Stretching zero-point energy of trifluoronitromethane

Consider the 6 bonds of trifluoronitromethane (SMILES O=[N+]([O-])C(F)(F)F), leaving out all other motion: 1 is C–F (1.317 Å, a = 2.14 Å⁻¹); 2 is C–N (1.557 Å, a = 2.01 Å⁻¹); 3 is N–O (1.208 Å, a = 2.56 Å⁻¹); 4 is N–O (1.210 Å, a = 2.56 Å⁻¹); 5 is C–F (1.318 Å, a = 2.14 Å⁻¹); 6 is C–F (1.311 Å, a = 2.16 Å⁻¹). With Δrᵢ a bond's extension and aᵢ its Morse parameter, let xᵢ = aᵢΔrᵢ ∈ ℝ, pᵢ = −i∂/∂xᵢ and yᵢ = 1 − exp(−xᵢ). Wilson's kinetic matrix and B3LYP/def2-SVP force constants, rounded and without couplings under 0.4%, give symmetric matrices g and f. In cm⁻¹, H = p·gp + y·fy, with

p·gp = 10.5(p₁² + p₂² + p₅²) + 14.8(p₃² + p₄²) + 10.7p₆² − 3.7(p₁p₂ + p₂p₅) − 4.5p₁p₅ − 4.6(p₁p₆ + p₅p₆) − 5.6p₂p₃ − 5.1p₂p₄ − 4p₂p₆ − 9.9p₃p₄,
y·fy = 38900y₁² + 20100y₂² + 46300y₃² + 45900y₄² + 38800y₅² + 39200y₆² + 4000y₁y₂ + 1100(y₁y₃ + y₃y₅) + 1300y₁y₄ + 9200y₁y₅ + 9100(y₁y₆ + y₅y₆) + 5900y₂y₃ + 5800y₂y₄ + 4100y₂y₅ + 3300y₂y₆ + 10000y₃y₄ + 1400y₃y₆ + 1200y₄y₅ + 890y₄y₆.

Bound its lowest eigenvalue E. All claims are about this model, not about experiment.

Bounds, including any figure marked "at least", are rounded outwards (lower ones down, upper ones up); within lower bounds, ε and d·η/2 are rounded up, and the bonds' energies down. The percentages below come from the printed numbers.

Uncoupled, each bond would be a Morse oscillator with energy √(gᵢᵢfᵢᵢ) − gᵢᵢ/4, in all 636.476 + 456.777 + 824.092 + 820.509 + 635.654 + 644.967 = 4018.475. Since |2gᵢⱼpᵢpⱼ| ≤ ε(gᵢᵢpᵢ² + gⱼⱼpⱼ²) for ε = |gᵢⱼ|/√(gᵢᵢgⱼⱼ), and likewise for f, paying for the cross terms leaves the shares (0.391, 0.027, 0.44, 0.46, 0.391, 0.377) of the gᵢᵢ and (0.663, 0.602, 0.751, 0.753, 0.662, 0.679) of the fᵢᵢ. So E ≥ 324.37 + 58.49 + 474.21 + 483.37 + 323.7 + 326.66 = 1990.8, and with one quantum in bond 2 the next level is at least 2107.38.

Completing a square with any vector field F(x) gives p·gp ≥ div F − F·g⁻¹F. Take F = N(y − η) for a matrix N with diagonal d, so that div F = Σdᵢ(1 − yᵢ), and put η = f⁻¹d/2. What remains is a quadratic form, and

E ≥ tr N − d·η/2 whenever f − Nᵀg⁻¹N ⪰ 0.

For N = diag(441.4, 221.2, 590.1, 595, 440.6, 439.9) that matrix has the pivots 15200, 13000, 15200, 10200, 9700, 4.90, and E ≥ 2728.2 − 6.43. The choice N = √(gf) makes the matrix vanish. Its trace is half the sum of the harmonic frequencies 717.9, 1122.2, 1321.6, 1338.3, 1422.7, 1802.0, which before their rounding is at least 3862.36. It has d = (614.22, 416.16, 799.46, 796.60, 613.34, 622.59) and η = (0.00592, 0.00656, 0.00720, 0.00726, 0.00593, 0.00608), whose unrounded values give d·η/2 ≤ 12.67.

From above, take the product of exp(−bᵢ(1 − mᵢ)xᵢ + bᵢyᵢ), with b = (60.87, 43.75, 55.93, 55.69, 60.79, 60.53) and means ⟨y⟩ = m = (0.00614, 0.00751, 0.00741, 0.00747, 0.00614, 0.0063). Its energy is 2004.39 (kinetic) + 2004.37 (variances) + 13.83 (m·fm). Ritz's method multiplies it by polynomials in y. Each distance below is to the best opposite bound, 3849.69 or 3850.41, relative to the anharmonic correction 12.67.

method | bound | distance | time
N diagonal | ≥ 2721.77 | 8910% | 30 ms
N on bonds that meet (24 entries) | ≥ 3842.8 | 60% | 40 ms
N full (36 entries) | ≥ 3849.69 | 5.7% | 10 ms
degree 0 (1 function) | ≤ 4022.6 | 1360% | 50 ms
degree 2 (28 functions) | ≤ 3872.0 | 176% | 50 ms
degree 4 (210 functions) | ≤ 3853.5 | 30% | 80 ms
degree 6 (924 functions) | ≤ 3850.9 | 9.6% | 100 ms
degree 8 (3003 functions) | ≤ 3850.41 | 5.7% | 200 ms

Temple's inequality cannot start, since 2107.38 is 1740 below the trial energy. So 3849.69 ≤ E ≤ 3850.41 for trifluoronitromethane, and the uncoupled value is too high by at least 160.

Forcing some entries of N to zero, and maximizing its trace again, shows what the 5 kinds of pair with the largest |NᵢⱼNⱼᵢ| are worth; the loss is the fall in the lower bound. Couplings are relative to the geometric mean of the diagonal, and the correlation of the y's is the Ritz state's.

pairs | bonds | in g | in f | correlation | loss
(3,4) | N–O, N–O | −0.334 | 0.108 | −0.221 | 200
(2,6) | C–N, C–F | −0.189 | 0.059 | −0.126 | 87
(2,3) | C–N, N–O | −0.225 | 0.097 | −0.161 | 94
(1,6) | C–F, C–F | −0.217 | 0.117 | −0.165 | 86
(5,6) | C–F, C–F | −0.217 | 0.117 | −0.165 | 85

Gaps and ratios use the printed bounds unless stated. Intermediate decimals and uncertified values are each rounded from full precision. The final lower bound is that of the full N, kept to eight decimals.